Free energy of the spin-½ XXZ model on the edge-decorated cubic lattice with two types of bond at T = 4

The infinite edge-decorated cubic lattice has sites A, B, C and D in each cell (x,y,z). With a bare letter meaning cell 0, the bonds of type 1 are the translates of A–C, A–C(0,0,−1), B–C and B–C(−1,0,0); those of type 2 are the translates of C–D and C–D(0,−1,0). Each site has Pauli matrices X, Y, Z, and H is the sum of −XᵢXⱼ − YᵢYⱼ − (1/2) ZᵢZⱼ over bonds of type 1 and −(1/2) XᵢXⱼ − (1/2) YᵢYⱼ − (1/4) ZᵢZⱼ over bonds of type 2. Bound f = −T ln tr e^(−H/T) per site.

Bounds are rounded outwards (lower ones down, upper ones up). Gaps and their scale Δ come from the printed numbers, and Δ is rounded up.

Cover the lattice with copies of a tile of N sites. The product of their Gibbs states gives Nf ≤ −T ln tr e^(−H_tile/T) + ⟨cut bonds⟩ (Gibbs–Bogoliubov). For a lower bound, put bonds related by H's symmetries in one class, and divide each coupling in the tile by the share of its class that the tiles keep. H is then the mean of that tiling's symmetric images, and as f is concave in H, Nf is at least the scaled tile's free energy.

The tile 1 = A, 2 = B, 3 = C, 4 = D has these levels, with Sᶻ = ΣZᵢ/2.
Sᶻ = 0: on ↑↑↓↓, ↑↓↑↓, ↑↓↓↑, ↓↑↑↓, ↓↑↓↑, ↓↓↑↑, [3/4, −2, 0, −2, 0, 0; −2, 1/4, −1, 0, 0, 0; 0, −1, 1/4, 0, 0, −2; −2, 0, 0, 1/4, −1, 0; 0, 0, 0, −1, 1/4, −2; 0, 0, −2, 0, −2, 3/4] gives −√137/4, (4 − √129)/4, −3/4, 5/4, √137/4, (4 + √129)/4
Sᶻ = ±1: on ↑↑↑↓, ↑↑↓↑, ↑↓↑↑, ↓↑↑↑, [−3/4, −1, 0, 0; −1, 5/4, −2, −2; 0, −2, −1/4, 0; 0, −2, 0, −1/4] gives −2.635, −0.689, −1/4, 3.574
Sᶻ = ±2: −5/4
With them unrounded, the trace is e^(0.73) + 2e^(0.66) + e^(0.46) + 2e^(5/16) + e^(3/16) + … ≈ 18.386, and the cut bonds average zero, so f ≤ −2.9115. Scaling 1–3, 2–3, 3–4 by 2 makes the trace e^(1.46) + 2e^(1.32) + e^(0.92) + 2e^(5/8) + e^(3/8) + … ≈ 25.824, so f ≥ −3.2514.

These are the bounds from the tiles found to keep the most squared coupling, with times that leave out that search.
N | bonds kept | f ≥ | f ≤ | time
4 | 3 of 6 | −3.2514 | −2.9115 | 0.01 s
8 | 7 of 12 | −3.1821 | −2.9407 | 0.02 s
12 | 11 of 18 | −3.1644 | −2.9504 | 2 s

Now order the sites by z, then y, then x, then letter. Give each a shield, a few earlier sites, and let h be its bonds to earlier sites. By strong subadditivity, f is at least the mean over sites of ⟨h⟩ − T[S(site and shield) − S(shield)]. Each term alone is at least −T ln λmax(R), where R is e^(−h/T) traced over the site.
A has the earlier neighbour C(0,0,−1), and R = 2.128. Its shield then grows by D(0,−1,0), C(−1,0,0), D(1,−1,0), C(1,0,−1).
B has the earlier neighbour C(−1,0,0), and R = 2.128. Its shield then grows by A, D(0,−1,0), D(1,−1,0), C(1,0,−1).
C has the earlier neighbours B, A, D(0,−1,0), and R has eigenvalues 2.033 (×2), 2.197 (×2), 2.345 (×2), 2.617 (×2). Its shield then grows by D(1,−1,0), C(1,0,−1).
D has the earlier neighbour C, and R = 2.033. Its shield then grows by C(0,1,−1), D(−1,0,0), C(1,1,−1), C(−1,1,−1).
So −ln(2.128 × 2.128 × 2.617 × 2.033) gives f ≥ −3.19. The Markov entropy decomposition instead minimizes that mean over density matrices that agree wherever their images under H's symmetries overlap, with shields grown to k sites. Its gap to the best tiling's f ≤ −2.9504 is given relative to Δ = 0.280, the most that the best lower bound lets f lie below −T ln 2.
k | unknown averages | f ≥ | gap/Δ | time
1 | 16 | −3.1141 | 58% | 0.2 s
2 | 22 | −3.0597 | 39% | 0.2 s
3 | 61 | −3.0532 | 37% | 0.2 s
4 | 227 | −3.0528 | 37% | 0.9 s
5 | 920 | −3.0524 | 36% | 4 s

These are some uncertified averages in the density matrices that attain those bounds, with a dash where none of them holds the sites.
average | k = 1 | k = 2 | k = 5
⟨XX⟩ on A, C | 0.253 | 0.225 | 0.213
⟨ZZ⟩ on A, C | 0.052 | 0.060 | 0.063
⟨XX⟩ on C, D | 0.194 | 0.120 | 0.115
⟨ZZ⟩ on C, D | 0.042 | 0.045 | 0.045
⟨XX⟩ on A, D(0,−1,0) | 0.441 | 0.054 | 0.029
⟨XX⟩ on C(0,0,−1), D(0,−1,0) | – | 0.038 | 0.011
⟨XX⟩ on B, A | 0.517 | 0.139 | 0.053
⟨XX⟩ on C(−1,0,0), A | – | 0.391 | 0.010
⟨XX⟩ on C, C(0,1,−1) | – | 0.213 | 0.064

For comparison, the high-temperature series −T ln 2 − (81/64)T⁻¹ + (17/32)T⁻² + (2955/2048)T⁻³ is no bound. It is set beside the bounds on f here.
T | k = 4 ≥ | tiles ≤ | series
16 | −11.168 | −11.140 | −11.167
8 | −5.695 | −5.641 | −5.692
4 | −3.053 | −2.950 | −3.033
2 | −1.878 | −1.687 | −1.706
1 | −1.464 | −1.143 | 0.015